Three-photon Rabi model with a Kerr term: can a converged truncation be trusted?

A doublet (σz = ±1, σ₊ = σ₋† = |↑⟩⟨↓|) couples to an untruncated oscillator a. In units of a's quantum,
H = a†a + σz + 0.0012a†²a² + 0.04(a³ + a†³)(σ₊ + σ₋).
Among the states that H connects to |0,↓⟩ (no quanta), the lowest level seems to settle when a few are kept. Is that plateau the sector's ground energy?

Bounds are rounded outwards (lower ones down, upper ones up). Gaps and percentages come from the printed numbers.

a³σ₊ annihilates |0,↓⟩, and a†³σ₊ and a†³σ₋ alternately generate |0,↓⟩, |3,↑⟩, |6,↓⟩, |9,↑⟩, |12,↓⟩, …. In this chain d(n) = ⟨n|H|n⟩ and β(n) = ⟨n−1|H|n⟩², counting sites from 0.
|6j,↓⟩: d(2j) = 6j − 1 + 0.0012(6j)(6j−1) = 0.0432j² + 5.9928j − 1, β(2j) = 0.0016(6j)(6j−1)(6j−2).
|6j+3,↑⟩: d(2j+1) = (6j+3) + 1 + 0.0012(6j+3)(6j+2) = 0.0432j² + 6.036j + 4.0072, β(2j+1) = 0.0016(6j+3)(6j+2)(6j+1).
Thus d = −1, 4.0072, 5.036, 10.0864, 11.1584, 16.252, 17.3672, 22.504, … and β = 0, 0.0096, 0.192, 0.8064, 2.112, 4.368, 7.8336, 12.768, ….

Cut after sites 1, 2, 3, 4, 6 and 8, the chain gives the upper bounds −1.00191650, −1.00192874, −1.00192889, −1.00192889, −1.00192889 and −1.00192889.

Further along, a flat wave of alternating sign has about this energy:
n | (d(n) + d(n+1))/2 | β(n+1) | β(n+2) | mean d minus both √β
2 | 7.5612 | 0.8064 | 2.112 | 5.21
4 | 13.7052 | 4.368 | 7.8336 | 8.82
10 | 32.6556 | 52.3776 | 68.544 | 17.1
20 | 65.9676 | 381.2256 | 439.296 | 25.5
40 | 139.0716 | 2905.1616 | 3124.8 | 29.3
100 | 410.2236 | 44069.2896 | 45395.712 | −12.8
200 | 1034.9436 | 349066.5696 | 354311.232 | −151
400 | 2932.3836 | 2778645.1296 | 2799502.272 | −408
1000 | 13808.7036 | 43286452.8096 | 43416355.392 | 640

For any weight q > 0, a link can lower the energy by at most qψ(n)² + (β/q)ψ(n−1)², by a completed square. So H ≥ diag R, with R(n) = d(n) − q(n) − β(n+1)/q(n+1) and q(0) = 0. The weights q(2j) = 0.001(6j)(6j−1) and q(2j+1) = 0.001(6j+3)(6j+2) give
R(2j) = 0.0432j² + 5.9928j − 1 − 0.001(6j)(6j−1) − 1.6(6j+1) = 0.0072j² − 3.6012j − 2.6,
R(2j+1) = 0.0432j² + 6.036j + 4.0072 − 0.001(6j+3)(6j+2) − 1.6(6j+4) = 0.0072j² − 3.594j − 2.3988.
So the lowest energy is E ≥ R(500) = −452.9.

Now keep up to 600 sites exact. Positive Schur pivots on those sites prove each lower bound. With S = d(0) − E ≈ 449:
last site kept | lower (pivots) | upper (chain cut there) | gap/S | time
74 | −453 (tail) | −1 | 1.0 | 10 ms
144 | −453 (tail) | −45 | 0.91 | 20 ms
241 | −453 (tail) | −181 | 0.61 | 30 ms
351 | −453 (tail) | −326 | 0.28 | 40 ms
471 | −452.9 (tail) | −426.9 | 0.058 | 50 ms
599 | −450.0151 | −450.0108 | 9.6e-6 | 70 ms
(tail): set by the least R further out.

So the plateau is misleading: E lies at least 449.00 below −1.00192889. The last trial state peaks on site 518, |1554,↓⟩, with ⟨a†a⟩ ≈ 1550 and ⟨σz⟩ ≈ −2e-4, where the chain cut after site 8 has ⟨a†a⟩ ≈ 0.00117 and ⟨σz⟩ ≈ −0.999 (uncertified). The first bound is short by 0.64% of S.